Choosing moments to bound the energy of an acyclic C₁₄H₁₆ hydrocarbon in the Hubbard model

The molecule is C₁₄H₁₆, with the SMILES C=CC=CC=C(C(=C)C=C)C(=C)C=C. Its 14 carbons, numbered in that order, have one π orbital each, and the 13 bonds are 1–2–…–8, 9–10, 11–12, 13–14, 6–11, 7–9 and 11–13. The Hamiltonian is H = −t Σ hᵢⱼ + U Σ nᵢ↑nᵢ↓, where hᵢⱼ = Σσ (c†ᵢσ cⱼσ + h.c.) hops along a bond. Here t = 1 and U = 3, so energies are in units of t.

E₀ is the lowest energy of this finite lattice model with 14 π electrons. Which of 10 families of constraints raise a lower bound on it most cheaply?

Bounds are rounded outwards (lower ones down, upper ones up). Unless stated otherwise, gaps and percentages come from the printed numbers.

The Hückel levels are ±2.237, ±1.720, ±1.618, ±1.162, ±0.777, ±0.618 and ±0.288, so 14 free electrons close a shell below a gap of 0.576, at a total of −16.84. With the interaction, the best determinant found, which breaks spin symmetry with |n↑ − n↓| up to 0.81, gives E₀ ≤ −7.6353, and a matrix-product state of bond dimension 200 gives E₀ ≤ −9.1116. Their difference, 1.4763, serves as the correlation energy.

A ground state makes the matrix ⟨A†B⟩ positive semidefinite for A, B in any list of operators, and has ⟨A†(Σnᵢ − 14)⟩ = 0, so the least ⟨H⟩ under these conditions is a lower bound. The first list has 1, cᵢσ, nᵢ, nᵢ↑nᵢ↓, cᵢ↑cᵢ↓, the spins Sᵢ and their adjoints. Averaging over spin rotations, particle–hole conjugation and the symmetry (7↔11, 8↔12, 9↔13, 10↔14) leaves 259 unknown moments, and the bound is −16.8400, which up to rounding is no better than dropping the interaction. No state has the optimal moments found. They make atom 9 empty, single and double with probabilities p₀ = 0.000, p₁ = 1.000 and p₂ = 0.000, for which Cauchy–Schwarz limits √(⟨h₇₉⟩² + ⟨h₉,₁₀⟩²) to √(8p₁)(√p₀ + √p₂) = 0.00, yet they have √(0.816² + 1.819²) = 1.99.

At atom 6 the equations of motion are
  [c₆↑, H] = −c₅↑ − c₇↑ − c₁₁↑ + 3n₆↓c₆↑,
  [n₆↓c₆↑, H] = 3n₆↓c₆↑ − (n₆↓c₅↑ − S⁻₆c₅↓ + c†₅↓c₆↑c₆↓) − (n₆↓c₇↑ − S⁻₆c₇↓ + c†₇↓c₆↑c₆↓) − (n₆↓c₁₁↑ − S⁻₆c₁₁↓ + c†₁₁↓c₆↑c₆↓).
They suggest some of these 10 candidates, each taken together with adjoints, spin-rotated images and i ↔ j:
- Hubbard operators: nᵢ↓cᵢ↑ on the 14 atoms
- bond hops: c†ᵢσ cⱼσ′ on the 13 bonds
- spin-dressed electrons: Sᶻᵢcⱼ↑ + S⁻ᵢcⱼ↓ on the 13 bonds
- charge-dressed electrons: nᵢcⱼ↑ on the 13 bonds
- pair-dressed holes: c†ⱼ↓cᵢ↑cᵢ↓ on the 13 bonds
- electron triples: cᵢ↑cᵢ↓cⱼ↑ on the 13 bonds
- exchange operators: Sᵢ·Sⱼ on the 13 bonds
- distant spin dressings: Sᶻᵢcₖ↑ + S⁻ᵢcₖ↓ on the 15 pairs i, k two bonds apart
- distant pair dressings: c†ₖ↓cᵢ↑cᵢ↓ on the 15 pairs i, k two bonds apart
- two-site density matrices: ρ ⪰ 0 on the 13 bonds

Each round tries every candidate left. The table gives the share of the remaining gap that it closes, and in brackets the moments that it adds. Of those that close at least 2% and a third of the round's largest share, the best per added moment is kept. A row ends when its family is kept. We stop after six rounds. Figures for sets whose bounds aren't printed use unrounded values.

candidate | round 1 | round 2 | round 3 | round 4 | round 5 | round 6
Hubbard operators | 88% (77) | 79% (68)
bond hops | 88% (262) | 80% (262) | 17% (262) | 21% (252) | 3% (233) | 5% (213)
spin-dressed electrons | 0% (176) | 45% (167) | 57% (255)
charge-dressed electrons | 65% (176) | 41% (167) | 19% (255) | 11% (393) | 8% (530) | 29% (658)
pair-dressed holes | 57% (158) | 26% (158) | 12% (246) | 12% (403) | 9% (540)
electron triples | 0% (107) | 8% (98) | 0% (98) | 0% (98) | 0% (98) | 6% (69)
exchange operators | 0% (134) | 0% (134) | 0% (134) | 0% (134) | 0% (134) | 0% (134)
distant spin dressings | 0% (206) | 16% (206) | 34% (304) | 48% (481)
distant pair dressings | 0% (221) | 8% (221) | 4% (319) | 3% (495) | 3% (735) | 12% (785)
two-site density matrices | 43% (9)

round | added | moments | largest block | seconds for the kept set | E₀ ≥ | gap/correlation energy
1 | two-site density matrices | 268 | 11 | 0.3 | −13.5075 | 298%
2 | Hubbard operators | 336 | 20 | 0.3 | −10.0148 | 61%
3 | spin-dressed electrons | 591 | 38 | 0.4 | −9.5011 | 26%
4 | distant spin dressings | 1072 | 57 | 1.3 | −9.3129 | 14%
5 | pair-dressed holes | 1612 | 75 | 3.1 | −9.2954 | 12%
6 | charge-dressed electrons | 2270 | 93 | 8.0 | −9.2425 | 8.9%

The spin-dressed electrons work together with the two-site density matrices: they raise the bound by under 0.001 in round 1, but by 1.997 in round 2. Once the Hubbard operators are in, the gain from bond hops falls from 3.515 to 0.155. Leaving one family out of the final set multiplies its gap by 1.00 (two-site density matrices), 4.8 (Hubbard operators), 2.8 (spin-dressed electrons), 1.80 (distant spin dressings), 1.42 (pair-dressed holes) and 1.40 (charge-dressed electrons).

Here are some uncertified moments of the optima found, beside the symmetry-averaged trial state's. Some spin correlations are left out.

moment | round 1 | round 2 | round 6 | trial state
⟨n₁↑n₁↓⟩ | 0.069 | 0.077 | 0.093 | 0.100
⟨n₂↑n₂↓⟩ | 0.069 | 0.124 | 0.129 | 0.131
⟨n₃↑n₃↓⟩ | 0.068 | 0.106 | 0.125 | 0.130
⟨n₄↑n₄↓⟩ | 0.059 | 0.114 | 0.129 | 0.134
⟨n₅↑n₅↓⟩ | 0.056 | 0.108 | 0.128 | 0.134
⟨h₁₂⟩ | 1.378 | 1.344 | 1.359 | 1.433
⟨h₂₃⟩ | 1.368 | 1.034 | 0.919 | 0.839
⟨h₃₄⟩ | 1.280 | 1.137 | 1.228 | 1.292
⟨h₄₅⟩ | 1.255 | 1.115 | 0.995 | 0.921
⟨h₅₆⟩ | 1.202 | 1.054 | 1.165 | 1.226
⟨S₁·S₂⟩ | – | – | −0.448 | −0.480
⟨S₂·S₃⟩ | – | – | −0.216 | −0.168
⟨S₃·S₄⟩ | – | – | −0.367 | −0.381
⟨S₄·S₅⟩ | – | – | −0.252 | −0.196

The mean occupations per one-electron orbital, each rounded on its own, are:

level | round 1 | round 2 | round 6 | trial state
−2.237 | 1.976 | 1.948 | 1.913 | 1.911
−1.720 | 1.994 | 1.917 | 1.883 | 1.880
−1.618 | 1.952 | 1.907 | 1.875 | 1.871
−1.162 | 1.938 | 1.840 | 1.837 | 1.829
−0.777 | 1.992 | 1.719 | 1.769 | 1.769
−0.618 | 1.952 | 1.636 | 1.728 | 1.736
−0.288 | 1.917 | 1.358 | 1.524 | 1.617
0.288 | 0.083 | 0.642 | 0.476 | 0.383
0.618 | 0.048 | 0.364 | 0.272 | 0.264
0.777 | 0.008 | 0.281 | 0.231 | 0.231
1.162 | 0.062 | 0.160 | 0.163 | 0.171
1.618 | 0.048 | 0.093 | 0.125 | 0.129
1.720 | 0.006 | 0.083 | 0.117 | 0.120
2.237 | 0.024 | 0.052 | 0.087 | 0.089

With the multipliers checked in interval arithmetic, the families kept give −9.2425 ≤ E₀ ≤ −9.1116. For other values of U, here is the bracket with the first list and Hubbard operators, and the share of it that one more family closes.

U | 1 | 2 | 4 | 8 | 16
E₀ ≤ | −13.656 | −11.098 | −7.600 | −4.353 | −2.269
E₀ ≥ | −13.859 | −11.676 | −8.716 | −5.568 | −3.101
bond hops | 0% | 5% | 10% | 7% | 4%
spin-dressed electrons | 56% | 57% | 56% | 58% | 60%
charge-dressed electrons | 23% | 20% | 19% | 20% | 17%
pair-dressed holes | 14% | 11% | 8% | 5% | 2%
electron triples | 0% | 0% | 0% | 0% | 0%
exchange operators | 0% | 0% | 0% | 0% | 0%
distant spin dressings | 41% | 37% | 31% | 22% | 11%
distant pair dressings | 12% | 7% | 3% | 1% | 0.1%
two-site density matrices | 0% | 0% | 0% | 0% | 0%